Is the CCSD density matrix that of any state? Fluoroethylene (H₂CCHF) with its H1–C1–C2–F dihedral at 80°, (8e, 8o)

The model geometry is planar Cs, with these bond lengths in Å: C1–C2 1.31; C2–F 1.34; C1–H1 1.08; C1–H2 1.07; C2–H3 1.08. Angles: F–C2–C1 122°, H1–C1–C2 121°, H2–C1–C2 121°, H3–C2–C1 126°. Dihedral: H1–C1–C2–F 0°. From there the two halves turn rigidly about C1–C2, until the dihedral H1–C1–C2–F is 80°. H is the Coulomb Hamiltonian of 8 electrons in the 8 natural orbitals of a singlet CASSCF/def2-SVP solution, with 8 inner orbitals kept full. This finite model is defined by its integrals in double precision, and its lower bounds say nothing about the continuum.

Orbitals (main atomic weights):
1: σ(C1–C2); C1 2p 36%, C2 2s 27%, C2 2p 21%
2: σ(C2–H3); C2 2p 33%, H3 1s 33%, C2 2s 18%
3: σ(C2–F); F 2p 54%, C2 2p 32%
4: mixed; C1 2p 53%, C2 2p 40%
5: π*(C1–C2, C2–F); C2 2p 51%, C1 2p 40%
6: σ*(C2–F, C2–H3); C2 2s 41%, H3 1s 16%, F 2p 15%
7: σ*(C2–H3); C2 2p 45%, H3 1s 34%
8: σ*(C1–C2); C2 2p 35%, C1 2s 24%, C1 2p 22%

The determinant Φ with occupations |22220000⟩ lies at −176.6026 hartree. E is H's lowest singlet eigenvalue, in millihartree (mEh) from there, and −E will be called the correlation energy. Which positivity conditions do the CCSD moments break, and does that take the CCSD energy below E?

Energy bounds are rounded outwards (lower ones down, upper ones up), and the Hartree–Fock, MP2, CCSD and CCSD(T) energies towards E. The bounds' gaps, and the percentages that follow, come from the printed numbers.

⟨H⟩ is linear in the one- and two-electron density matrices (the moments), so its minimum under conditions that every state obeys is a lower bound, here certified in interval arithmetic. The minimizing moments are called the optimum. With annihilators a, occupations n = a†a and their total N, ⟨B†B⟩ ≥ 0 for any linear combination B of monomials aa (D), a†a† (Q) or a†a (G). For aaa (T1) or a†aa (T2), the three-electron terms cancel in ⟨B†B + BB†⟩ ≥ 0. The moments are spin-invariant, and obey the sum rules ⟨X(N − 8)⟩ = ⟨XS_z⟩ = 0 for X = 1 or a†a.

Full CI (1,764 singlet functions) gives a state Ψ with the leading weights |22220000⟩ 0.829, |22202000⟩ 0.134, |12211001⟩ 0.0045, |21120110⟩ 0.0030, |22020200⟩ 0.0029, |12211100⟩ 0.0022. Ψ proves E ≤ −121.763 and is numerically exact, so a lower bound's gap to that is its own slack. MP2, CCSD (iterated from the CISD amplitudes) and CCSD(T) are floating-point values for the same H, on the restricted Hartree–Fock solution that Φ relaxes to. Its HOMO–LUMO gap is 0.42 hartree. In mEh from Φ, it lies at −2.923, MP2 at −77.803, CCSD at −120.546 and CCSD(T) at −121.729.

The CCSD moments are symmetrized matrix elements between its left (Λ) and right states. They obey the sum rules and give its energy, but since the two states differ, squares need not be positive. Like the optima, they are uncertified. In this selection, n with no arrow counts both spins, and S is an orbital's spin.
rounded mean of | Ψ | CCSD | DQG+T1+T2 | DQG
n₁ | 1.984 | 1.985 | 1.984 | 1.979
n₂ | 1.979 | 1.979 | 1.978 | 1.973
n₃ | 1.976 | 1.977 | 1.976 | 1.974
n₄ | 1.711 | 1.719 | 1.710 | 1.698
n₅ | 0.290 | 0.281 | 0.290 | 0.304
n₆ | 0.026 | 0.026 | 0.026 | 0.029
n₇ | 0.019 | 0.019 | 0.020 | 0.024
n₈ | 0.015 | 0.014 | 0.015 | 0.019
a†₅↑a†₅↓a₄↓a₄↑ | −0.341 | −0.338 | −0.342 | −0.344
a†₆↑a†₆↓a₃↓a₃↑ | −0.058 | −0.058 | −0.058 | −0.064
a†₈↑a†₈↓a₁↓a₁↑ | −0.044 | −0.044 | −0.044 | −0.057
S₁·S₄ | −0.005 | −0.005 | −0.005 | −0.007
S₆·S₇ | −0.005 | −0.005 | −0.005 | −0.005

An eigenvalue is the least value of a condition's mean square over B with coefficients of norm 1. For the CCSD moments:
condition | eigenvalue | its operator B
D | −0.00023 | 0.55 a₅↓a₅↑ − 0.34 a₇↓a₇↑ − 0.32 a₈↓a₈↑ + 0.29 a₇↓a₆↑ − 0.29 a₇↑a₆↓ + …
Q | −0.00021 | 0.59 a†₄↑a†₄↓ − 0.57 a†₁↑a†₁↓ − 0.32 a†₂↑a†₂↓ + 0.23 a†₅↑a†₅↓ − 0.21 a†₃↑a†₄↓ + …
G | −0.00043 | 0.38 a†₁↑a₈↑ + 0.38 a†₁↓a₈↓ − 0.29 a†₄↑a₅↑ − 0.29 a†₄↓a₅↓ − 0.26 a†₃↑a₇↑ + …
T1 | above −10⁻⁵ | –
T2 | −0.0013 | 0.48 n₅↓a₄↑ + 0.48 n₅↑a₄↑ − 0.44 a†₄↓a₅↓a₅↑ − 0.31 n₄↓a₄↑ + 0.15 n₆↓a₄↑ + …

CCSD violates D, for example on orbitals 2 [σ(C2–H3)], 4 [mixed], 5 [π*(C1–C2, C2–F)] and 6 [σ*(C2–F, C2–H3)]. Take B₁ = a₄↑a₂↑ and B₂ = a₆↑a₅↑.
rounded mean of | Ψ | CCSD
B₁†B₁ = n₂↑n₄↑ | 0.846170 | 0.849006
B₂†B₂ = n₅↑n₆↑ | 0.001684 | 0.000048
B₁†B₂ = a†₂↑a†₄↑a₆↑a₅↑ | −0.006865 | −0.007499
In the last column the cross term's size exceeds the Cauchy–Schwarz limit √(0.849006×0.000048) = 0.006384. For B = B₁ + 86B₂, ⟨B†B⟩ = 0.849006 + 7396×0.000048 − 172×0.007499 = −0.085814, against 12.120254 in Ψ.

CCSD violates Q, for example on orbitals 3 [σ(C2–F)] and 4 [mixed]. For B = a†₃↑a†₄↑, B†B = (1−n₃↑)(1−n₄↑) = 1 − n₃↑ − n₄↑ + n₃↑n₄↑ has the mean 0.001561 in Ψ, but −0.000014 in CCSD.

The lower bounds L are:
conditions | L | gap over −E | seconds
DQ | −415.228 | 241% | 0.6
DQG | −138.298 | 14% | 0.9
DQG+T1 | −125.901 | 3.4% | 1.6
DQG+T1+T2 | −122.027 | 0.22% | 18
Each comes with an identity ⟨H⟩ − L = a sum of squares, which holds for any moments that obey the sum rules. Split by condition, the certificates found give, in mEh:
certificate | moments | D | Q | G | T1 | T2 | rounding | ⟨H⟩ − L
DQ | Ψ | 144.144 | 149.320 | – | – | – | 0.001 | 293.465
DQ | CCSD | 144.057 | 150.625 | – | – | – | 0.000 | 294.682
DQG | Ψ | 1.923 | 1.994 | 12.617 | – | – | 0.001 | 16.535
DQG | CCSD | 1.917 | 2.043 | 13.793 | – | – | −0.001 | 17.752
DQG+T1 | Ψ | 0.130 | 0.125 | 1.115 | 2.767 | – | 0.001 | 4.138
DQG+T1 | CCSD | 0.032 | 0.175 | 2.268 | 2.880 | – | 0.000 | 5.355
DQG+T1+T2 | Ψ | 0.004 | 0.005 | 0.049 | 0.002 | 0.203 | 0.001 | 0.264
DQG+T1+T2 | CCSD | 0.018 | 0.022 | 0.360 | 0.003 | 1.078 | 0.000 | 1.481

CCSD is at least 1.217 mEh above E (about 1.0% of −E), although no state has its moments. CCSD(T) is at least 0.034 mEh above E (about 0.028% of −E). MP2 is at least 43.960 mEh above E (about 36% of −E).